Weighted clusters for the spin-1/2 ring-exchange model on a modulated triangular lattice, J = (1, 0.5, 0.6), K = −0.2

Spins 1/2 sit on an infinite triangular lattice with a periodic pattern of couplings. Its 2D cell has two sites (A, B), and A(1,0) is A shifted by (1,0) cells. Each cell's six bonds form three symmetry classes:
class 1, J₁ = 1: A–A(1,0) (making chains)
class 2, J₂ = 0.5: B–B(1,0) (making chains)
class 3, J₃ = 0.6: A–B, A–B(1,0), A–B(0,1), A–B(1,1) (making a connected net)
H = Σ J Sᵢ·Sⱼ + K Σ R counts each bond once, with K = −0.2 and ħ = 1. Each cell has a term R on the ring A–B(1,0)–A(1,0)–B(1,1). It is the cyclic permutation of the four spins plus its inverse. Bound the ground-state energy per site, e.

Bounds are rounded outwards (lower ones down, upper ones up). Unless stated otherwise, gaps and percentages come from the printed numbers.

Let c₁, c₂, c₃ be the means of ⟨S·S⟩ over each class and r that of ⟨R⟩ over the rings. Then e = 0.5 c₁ + 0.25 c₂ + 1.2 c₃ − 0.1 r. One bond has S·S = −3/4, 1/4 at total spin 0, 1, with levels −0.75, 0.25 in class 1; −0.375, 0.125 in class 2; −0.45, 0.15 in class 3. R lies between −2 and 2. Term by term, e ≥ −(1/2) × 0.75 − (1/2) × 0.375 − 2 × 0.45 − (1/2) × 0.4 = −1.6625.

Any state bounds e from above. These repeat a unit along the given cell vectors, perhaps with commuting or disjoint gates on top, so that interval arithmetic can evaluate them on the infinite lattice.
optimized unit | repeated by | e ≤
ten unentangled spins | (5,0) (0,1) | −0.2682
one 16-site cluster | (4,0) (0,2) | −0.3526
one 14-site cluster joined by three 4-site and one 2-site gate | (3,2) (2,−1) | −0.3605

For Anderson's cluster bound, spread one cell's total couplings, 1 for c₁, 0.5 for c₂, 2.4 for c₃ and −0.2 for r, over the matching terms in a cluster, to make an operator W. Averaged over its symmetry copies, ⟨W⟩ = 2e in the ground state, so e ≥ λ/2 for its lowest eigenvalue λ. The weights can be tuned, and other terms added with weights that cancel over equivalent places, since neither changes that average. These are six of 49 clusters tried with tuned weights, each the best trade-off of bound and simplicity in its size range, except V, picked as a weaker contrast:
I, A with its six neighbours: A, A(1,0), A(−1,0), B, B(1,0), B(0,1), B(1,1)
II, a class-3 bond with seven of its eight neighbours: A, B, A(−1,0), B(1,0), A(1,0), B(0,1), B(1,1), B(−1,0), A(−1,−1)
III, a class-3 bond with its eight neighbours and one further site: A, B, A(−1,0), B(1,0), A(1,0), B(0,1), B(1,1), B(−1,0), A(0,−1), A(−1,−1), B(0,−1)
IV, a triangle with its nine neighbours and one further site: A, B, A(−1,0), B(0,1), A(0,−1), A(−1,−1), B(0,−1), B(1,0), B(−1,0), A(1,0), A(−2,0), B(1,1), B(−1,1)
V, B with its six neighbours and six further sites: B, B(1,0), B(−1,0), A, A(−1,0), A(0,−1), A(−1,−1), B(0,1), B(0,−1), A(1,0), A(−2,0), A(1,−1), A(−2,−1)
VI, a class-1 bond with its eight neighbours and six further sites: A, A(1,0), B(1,0), B(1,1), A(−1,0), A(2,0), B, B(0,1), B(2,0), B(2,1), A(0,1), A(0,−1), A(1,1), A(1,−1), B(1,−1), B(1,2)

The table has certified lower bounds on e, with the number of free weights in brackets. The gap is from a row's best bound to the best trial state's energy, relative to 0.3355, that state's depth below the infinite-temperature energy −0.025.
cluster | sites | bonds by class | equal weights | tuned weights | added pair terms | added four-site terms | gap | seconds
I | 7 | 2+2+8 | −0.5666 | −0.4823 (1) | none free | none free | 36% | <0.1
II | 9 | 2+3+11 | −0.5517 | −0.4756 (14) | −0.4728 (22) | −0.4610 (128) | 30% | 4
III | 11 | 3+3+15 | −0.5180 | −0.4589 (20) | −0.4472 (40) | not run | 26% | 2
IV | 13 | 4+4+18 | −0.5047 | −0.4487 (13) | −0.4390 (27) | not run | 23% | 4
V | 13 | 6+2+16 | −0.5555 | −0.4518 (4) | −0.4469 (8) | not run | 26% | 1
VI | 16 | 5+4+24 | −0.4881 | −0.4397 (9) | −0.4333 (18) | not run | 22% | 29
On VI, tuned weights close 38% of the gap from −0.4881 and added pair terms 5.0%.

Number the sites of VI from 1 to 16. Each row's terms share its weight evenly.
for | terms | equal weight | mean in a ground state of that W | tuned weight
c₁ | 1–2 | 0.2 | −0.270 | 0.477
c₁ | 1–5, 2–6 | 0.4 | 0.145 | 0.417
c₁ | 11–13, 12–14 | 0.4 | 0.162 | 0.106
c₂ | 3–7, 3–9, 4–8, 4–10 | 0.5 | −0.050 | 0.5
c₃ | 1–3, 1–4, 2–3, 2–4 | 0.4 | −0.044 | 1.037
c₃ | 1–7, 1–8, 2–9, 2–10 | 0.4 | −0.379 | 0.613
c₃ | 3–12, 3–14, 4–11, 4–13 | 0.4 | −0.439 | 0.517
c₃ | 5–7, 5–8, 6–9, 6–10 | 0.4 | −0.471 | 0.188
c₃ | 7–12, 8–11, 9–14, 10–13 | 0.4 | −0.103 | 0.147
c₃ | 11–16, 12–15, 13–16, 14–15 | 0.4 | −0.453 | −0.102
r | 1–3–2–4 | −0.04 | 0.099 | −0.081
r | 2–9–6–10, 5–7–1–8 | −0.08 | 1.514 | −0.062
r | 11–4–13–16, 12–15–14–3 | −0.08 | 1.741 | −0.057
Equal weights let c₃ be −0.471 on 5–7 but −0.044 on the equivalent 1–3. Tuning gives these two terms the weights 0.047 and 0.26, and both means become −0.176 in a mixture of the tuned W's lowest states. For total Sᶻ = 0, 1, 2, 3, 4, W's lowest levels are −0.8793, −0.8792, −0.8779, −0.8752, −0.8363, and no other sector goes below the least of them. With these rounded weights, interval Cholesky factorization proves W ≥ −0.8794, so e ≥ −0.4397.

That optimum still tells apart operators that the lattice makes equivalent. Added terms equalize the sets (a), (b) and (c) in turn, each the best of up to four tried, using four of the nine further free weights.
set | added terms | mean just before its turn | weight
(a) | S·S on 3–4 | 0.179 | 0.048
(a) | S·S on 3–15, 4–16 | 0.159 | −0.274
(a) | S·S on 7–8, 9–10 | 0.224 | 0.226
(b) | S·S on 1–13, 1–14, 2–11, 2–12 | −0.075 | 0.097
(b) | S·S on 5–11, 5–12, 6–13, 6–14 | −0.141 | −0.097
(c) | S·S on 3–8, 3–10, 4–7, 4–9 | −0.097 | 0.095
(c) | S·S on 7–15, 8–16, 9–15, 10–16 | −0.167 | −0.095
The 13 earlier weights are now 0.501, 0.448, 0.051, 0.5, 1.138, 0.654, 0.471, 0.14, 0.105, −0.108, −0.083, −0.086, −0.031. With this rounding, W ≥ −0.8673, so e ≥ −0.4337, a gain of 0.006. With unrounded weights, the three steps bring 43%, 29% and 28% of the gain. The table's −0.4333 comes from a separate certificate, with all 18 free weights tuned to seven decimals.

The best lower bound is the table's entry for VI with added pair terms, whose certificate isn't printed. So −0.4333 ≤ e ≤ −0.3605, which is 0.0923 to 0.1651 below the unentangled state's −0.2682. Diagonalizing 20 sites with periods (5,0) (0,2) gives an uncertified −0.4341, which the lower bound rules out for the infinite lattice.
uncertified mean | optimum of cluster VI | best trial state | difference × coefficient in e
c₁ | −0.2464 | −0.2809 | −0.0173
c₂ | −0.2031 | −0.2259 | −0.0057
c₃ | −0.1751 | −0.1136 | 0.0738
r | 0.4909 | 0.2728 | 0.0218
The last column adds up to 0.0726, which differs from cluster VI's gap of 0.0728 owing to rounding.

Retuning cluster IV, without added terms, at other values of K gives these bounds, beside its uncertified means:
K | e ≥ | c₁ | c₂ | c₃ | r
−0.8 | −0.7735 | 0.13 | −0.08 | −0.22 | 1.38
−0.6 | −0.6416 | 0.08 | −0.05 | −0.24 | 1.25
−0.4 | −0.5271 | −0.01 | −0.06 | −0.25 | 1.01
0 | −0.4100 | −0.36 | −0.36 | −0.12 | 0.07
0.2 | −0.4731 | −0.44 | −0.41 | −0.05 | −0.95
0.6 | −0.7022 | −0.38 | −0.25 | −0.06 | −1.27
Used as a trial state at another K, the original ground state has energy e + (0.5 r)(K + 0.2), which can't be below that row's bound. Since e ≤ −0.3605, K = 0 gives r ≥ (−0.4100 + 0.3605)/0.1 ≥ −0.495 and K = −0.8 gives r ≤ (−0.7735 + 0.3605)/(−0.3) ≤ 1.377.